Counting the levels of a Coulomb potential with a Gaussian core

In the continuum in three dimensions, H = −½∇² + V(r) in atomic units, with V(r) = −1/r + 10e^(−0.25r²). For E = −0.008, −0.014 and −0.03, limit the number N(ℓ) of levels below E with angular momentum ℓ, and the total Σ(2ℓ + 1)N(ℓ).

Limits and their constants are rounded outwards to the digits shown (lower ones down, upper ones up), before being turned into whole counts; bounds on q may have an extra margin. The tables' limits and the percentages come from the printed numbers.

In t = ln r, N(ℓ) counts the levels of −d²/dt² − q below −λ², where λ = ℓ + ½ and q = r²(E − V)/0.5. At E = −0.008, q = 2r − 0.016r² − 20r²e^(−0.25r²), which peaks at r ≈ 62 and vanishes at 0.100, 3.84 and 125. As q ≤ 62.51 ≤ 8.5², only ℓ ≤ 7 can count (Hardy). Each nodal interval needs its own share of ∫q₊^p dt, where q₊ = max(q, 0) (Bargmann for p = 1, otherwise Glaser–Martin–Grosse–Thirring):
∫q₊ dt ≈ 116.54, times 1/2, gives N ≤ 58.27/λ
∫q₊² dt ≈ 5167.6, times 3/16, gives N ≤ 969.0/λ³
∫q₊⁴ dt ≈ 1.3949×10⁷, times 945/8192, gives N ≤ 1610000/λ⁷
Solvable wells in t, with y ∝ r^b, give both limits. Morse's c + A(2y − y²) has ⌈(√A − √(λ² − c))/|b| − ½⌉ levels. A negative count means none. Interval arithmetic proves:
(a) Aimed at ℓ = 0, y = r/62 allows q ≥ −31.52 + 94(2y − y²), so N ≥ ⌈9.1953 − √(λ² + 31.52)⌉.
(b) Aimed at ℓ = 5, y = r/62 allows q ≤ 1.99 + 61(2y − y²), so N ≤ ⌈7.311 − √(λ² − 1.99)⌉ for λ² > 1.99.
(c) Aimed at ℓ = 0, y = r/68 allows q ≤ 69(2y − y²), so N ≤ ⌈7.807 − λ⌉.
The table has the three integral limits that depend on λ, which are to be rounded down, and the lettered ones, which are to be rounded up. Then come the range that all the limits prove, and the true N from a validated node count.
ℓ | p=1 | p=2 | p=4 | (a) | (b) | (c) | proved | N
0 | 116.6 | 7760 | 207000000 | 3.55 | none | 7.31 | 4–8 | 6
1 | 38.9 | 288 | 94300 | 3.38 | 6.81 | 6.31 | 4–7 | 6
2 | 23.4 | 62.1 | 2640 | 3.04 | 5.25 | 5.31 | 4–6 | 5
3 | 16.7 | 22.7 | 251 | 2.57 | 4.11 | 4.31 | 3–5 | 4
4 | 12.95 | 10.7 | 43.1 | 2.0001 | 3.04 | 3.31 | 3–4 | 3
5 | 10.6 | 5.83 | 10.6 | 1.33 | 1.995 | 2.31 | 2 | 2
6 | 8.97 | 3.53 | 3.29 | 0.60 | 0.97 | 1.31 | 1 | 1
7 | 7.77 | 2.30 | 1.21 | −0.18 | −0.05 | 0.31 | 0 | 0
The total, 139, is bracketed by 4 + 12 + 20 + 21 + 27 + 22 + 13 = 119 and 8 + 21 + 30 + 35 + 36 + 22 + 13 = 165. For ℓ ≤ 7, Bargmann alone allows 884, and all the integrals 656. Numerically, as λ rises from ½, N drops at λ ≈ 2.08, 3.38, 4.41, 5.41, 6.41 and 7.41. These have Σλ ≈ 29.10 and Σλ³ ≈ 962.0, which are 50% and 99% of their Lieb–Thirring limits, 58.27 and 969.0.

At E = −0.014, q = 2r − 0.028r² − 20r²e^(−0.25r²), which peaks at r ≈ 36 and vanishes at 0.100, 3.85 and 71.4. As q ≤ 35.72 ≤ 6.5², only ℓ ≤ 5 can count. The integrals are about 63.053, 1661.2 and 1485500, so N ≤ 31.53/λ, 311.5/λ³ and 171400/λ⁷.
(a) Aimed at ℓ = 0, y = r/36 allows q ≥ −33.3 + 69(2y − y²), so N ≥ ⌈7.806 − √(λ² + 33.3)⌉.
(b) Aimed at ℓ = 0, y = r/36 allows q ≤ 36(2y − y²), so N ≤ ⌈5.500 − λ⌉.
ℓ | p=1 | p=2 | p=4 | (a) | (b) | proved | N
0 | 63.1 | 2500 | 22000000 | 2.01 | 5.00 | 3–5 | 4
1 | 21.1 | 92.3 | 10100 | 1.84 | 4.00 | 2–4 | 4
2 | 12.7 | 19.94 | 281 | 1.51 | 3.00 | 2–3 | 3
3 | 9.01 | 7.27 | 26.7 | 1.05 | 2.00 | 2 | 2
4 | 7.01 | 3.42 | 4.59 | 0.48 | 1.00 | 1 | 1
5 | 5.74 | 1.88 | 1.13 | −0.17 | 0.00 | 0 | 0
The total, 54, is bracketed by 3 + 6 + 10 + 14 + 9 = 42 and 5 + 12 + 15 + 14 + 9 = 55.

At E = −0.03, q = 2r − 0.06r² − 20r²e^(−0.25r²), which peaks at r ≈ 17 and vanishes at 0.0999, 3.89 and 33.3. As q ≤ 16.67 ≤ 4.5², only ℓ ≤ 3 can count. The integrals are about 25.197, 334.401 and 69052, so N ≤ 12.60/λ, 62.71/λ³ and 7966/λ⁷.
(a) Aimed at ℓ = 2, y = r/17 allows q ≥ −38.35 + 55(2y − y²), so N ≥ ⌈6.916 − √(λ² + 38.35)⌉.
(b) Aimed at ℓ = 0, y = r/18 allows q ≥ −37.51 + 54(2y − y²), so N ≥ ⌈6.848 − √(λ² + 37.51)⌉.
(c) Aimed at ℓ = 0, y = r/17 allows q ≤ 17(2y − y²), so N ≤ ⌈3.624 − λ⌉.
ℓ | p=1 | p=2 | p=4 | (a) | (b) | (c) | proved | N
0 | 25.2 | 502 | 1020000 | 0.70 | 0.70 | 3.13 | 1–4 | 2
1 | 8.40 | 18.6 | 467 | 0.54 | 0.54 | 2.13 | 1–3 | 2
2 | 5.04 | 4.02 | 13.1 | 0.23 | 0.23 | 1.13 | 1–2 | 1
3 | 3.60 | 1.47 | 1.24 | −0.20 | −0.21 | 0.13 | 0–1 | 1
The total, 20, is bracketed by 1 + 3 + 5 = 9 and 4 + 9 + 10 + 7 = 30.